Two electrons on a ring with a lattice of two wells

Two electrons (ħ = m = 1) move in the continuum on a ring of circumference 8, with −4 ≤ x ≤ 4, in the potential v(x) = −2 cos(πx/2). They have the softened Coulomb repulsion w(r) = 0.5/√(r² + 0.25) along the chord r = (8/π)|sin(πΔx/8)|. E is the lowest singlet without flux. What does a flux Φ of half a quantum do?

Bounds, including those on w and one-electron levels, are rounded outwards (lower ones down, upper ones up). Tabulated gaps come from the printed numbers.

The lowest one-electron levels are:
Φ | orbital | free wavenumber | energy to first order in v | certified at least
0 | 1 | 0 | 0 + 0 | −0.980
0 | 2, 3 | ±(1/4)π | 0.308 + 0 ± 1.000 | −0.968, 0.770
½ | 1, 2 | ±(1/8)π | 0.077 + 0 ± 0 | −0.974, −0.974
Dropping w gives E ≥ −2 × 0.980 = −1.960, and w ≥ w(8/π) ≥ 0.192 raises that to −1.768.

A preliminary trial state gives E ≤ −1.74. Bazley's inequality w ≥ P[P(w + c)⁻¹P]⁻¹P − c holds for any projection P and shift c > 0. If P keeps the orbital products with energy under the cutoff −1.74 + c, all others stay at or above −1.74, and a finite matrix gives the bound. For the orbitals (1,1) alone, ⟨w⟩ ≈ 0.450 would become 1/0.4136 − 2 ≈ 0.418 at c = 2. The cutoff 0.26 keeps seven singlets and gives −1.746. The final trial state's main configurations in the first eight orbitals have these uncertified weights.
orbitals | energy | in that matrix's lowest state | in the final trial state
(1,1) | −2 × 0.980 = −1.960 | 0.5286 | 0.5283
(2,2) | −2 × 0.968 = −1.936 | 0.4714 | 0.4717
all others | – | under 0.0005 | under 0.0005

Rayleigh–Ritz gives upper bounds, and gaps are relative to w's effect, 0.214.
c | cutoff | states | lower | upper | gap | time
2 | 0.26 | 7 | −1.74594 | −1.74582 | 0.056% | 40 ms
5 | 3.26 | 18 | −1.7458981 | −1.7458959 | 0.0010% | 40 ms
10 | 8.26 | 46 | −1.7458977 | −1.7458970 | 0.00033% | 50 ms
At the fixed cutoff 3.26, c = 0.25 gives −1.7459095, c = 2.5 gives −1.7458995, c = 5 gives −1.7458981 and c = 5.5 gives only the omitted states' 3.26 − 5.5 = −2.24. Altogether −1.7458977 ≤ E ≤ −1.7458970. Even without w, the enclosures of the orbital energies would leave a gap of 3.8×10⁻⁷.

The same method encloses the other states.
state | bound without w | main orbitals and weight | lower | upper | minus E
lowest triplet at Φ = 0 | −1.948 | (1,2), over 99% | −1.7455204 | −1.7455191 | [0.0003766, 0.0003786]
lowest singlet at Φ = ½ | −1.948 | degenerate | −1.7456069 | −1.7456063 | [0.0002901, 0.0002914]
lowest triplet at Φ = ½ | −1.948 | degenerate | −1.7456384 | −1.7456378 | [0.0002586, 0.0002599]
The flux raises the ground state by between 0.0002586 and 0.0002599. The ground state is a singlet at Φ = 0 and a triplet at Φ = ½.

Other repulsions give:
w | ground state at Φ = 0 | at Φ = ½ | shift
0.05/√(r² + 0.25) | singlet [−1.92962, −1.92961] | triplet [−1.92683, −1.92682] | [0.00278, 0.00280]
0.125/√(r² + 0.25) | singlet [−1.89777, −1.89776] | triplet [−1.89663, −1.89662] | [0.00113, 0.00115]
0.25/√(r² + 0.25) | singlet [−1.84685, −1.84684] | triplet [−1.84629, −1.84628] | [0.00055, 0.00057]
0.75/√(r² + 0.25) | singlet [−1.64519, −1.64518] | triplet [−1.64503, −1.64502] | [0.00015, 0.00017]